Frustrating spins 1 on a 7-site fragment of the face-centred cubic lattice

All 7 sites have spin s = 1. H = Σ J Sᵢ·Sⱼ over 12 bonds:
J = 1 on 1–2, 1–3, 1–5, 2–4, 2–6, 3–4, 4–5, 5–6, 5–7
J = x on 1–4, 2–5, 6–7
As x rises from 0, bound the first point x* at which the ground state's total spin changes.

Bounds are rounded outwards (lower ones down, upper ones up), and the intercepts and slopes of the states' lines are rounded up. Percentages come from the printed bounds.

Write H = A + xB. For x ≤ 0, Lieb–Mattis applies to the sublattices {1,4,6,7} and {2,3,5}, of spins 4×1 = 4 and 3×1 = 3, so S = 1. Let E be the lowest energy with S = 1, and F that of the other 7 sectors. Certified diagonalization (<0.1 s) gives, at x = 0:
S | multiplets | energy ≥ | slope ⟨B⟩ ≤
0 | 36 | −10.461 | 1.196
1 | 91 | −11.619 | 2.873
2 | 105 | −10.498 | 2.845
3 | 84 | −8.560 | 2.841
4 | 49 | −5.685 | 2.843
The 3 sectors left out have energy ≥ −1.816.

Split B into solvable pieces:
  S₁·S₄ ≥ −1×(1 + 1) = −2
  S₂·S₅ ≥ −1×(1 + 1) = −2
  S₆·S₇ ≥ −1×(1 + 1) = −2
So B ≥ −2 − 2 − 2 = −6. By Weyl, F ≥ −10.498 − 6x while E's state at x = 0 gives E ≤ −11.618 + 2.873x, so x* ≥ 1.12/8.873 ≥ 0.126.

E and F are concave, so they lie above their chords and below their states' lines ⟨A⟩ + x⟨B⟩. The spin holds while one of E's lines is under F's chords, and has changed once one of F's lines is under E's chords. A coarse scan first finds the spin changed at x = 1, so start there.
x = 1: E ≥ −9.231 with line −10.332 + 1.103x, and F ≥ −9.63 (S = 0) with line −9.962 + 0.333x.
  −11.618 + 2.873x minus F's chord is −1.12 at 0 and 0.885 at 1, so x* ≥ 1×1.12/2.005 ≥ 0.55.
  −9.962 + 0.333x minus E's chord is 1.657 at 0 and −0.398 at 1, so x* ≤ 1×1.657/2.055 ≤ 0.81.
x = 0.7: E ≥ −9.74 with line −11.307 + 2.24x, and F ≥ −9.795 (S = 0) with line −10.295 + 0.717x.
  −11.307 + 2.24x minus F's chord is −0.809 at 0 and 0.056 at 0.7, so x* ≥ 0.7×0.809/0.865 ≥ 0.654.
  −10.295 + 0.717x minus E's chord is 1.324 at 0 and −0.0531 at 0.7, so x* ≤ 0.7×1.324/1.3771 ≤ 0.674.
x = 0.66: E ≥ −9.8311 with line −11.3764 + 2.3416x, and F ≥ −9.8236 (S = 0) with line −10.3183 + 0.7497x.
  [0, 0.66] is safe: at worst, at 0.66, −9.830 < −9.824.
  −11.3764 + 2.3416x minus F's chord is −0.007344 at 0.66 and 0.05772 at 0.7, so x* ≥ 0.66 + 0.04×0.007344/0.065064 ≥ 0.6645.
  −10.3183 + 0.7497x minus E's chord is 0.007602 at 0.66 and −0.05351 at 0.7, so x* ≤ 0.66 + 0.04×0.007602/0.061112 ≤ 0.6650.

So 0.6645 ≤ x* ≤ 0.6650. The width is 0.075% of the lower end, and Weyl's bound reached 19% of that end. To first order in x, S = 0 would cross at (−10.461 + 11.619)/(2.873 − 1.196) ≈ 0.691. Classical spins start to cant near 0.566. Further diagonalization finds a ground state with S = 0 at x = 0.667, 1, 1.5 and 2; S = 1 at x = 3, 5 and 10.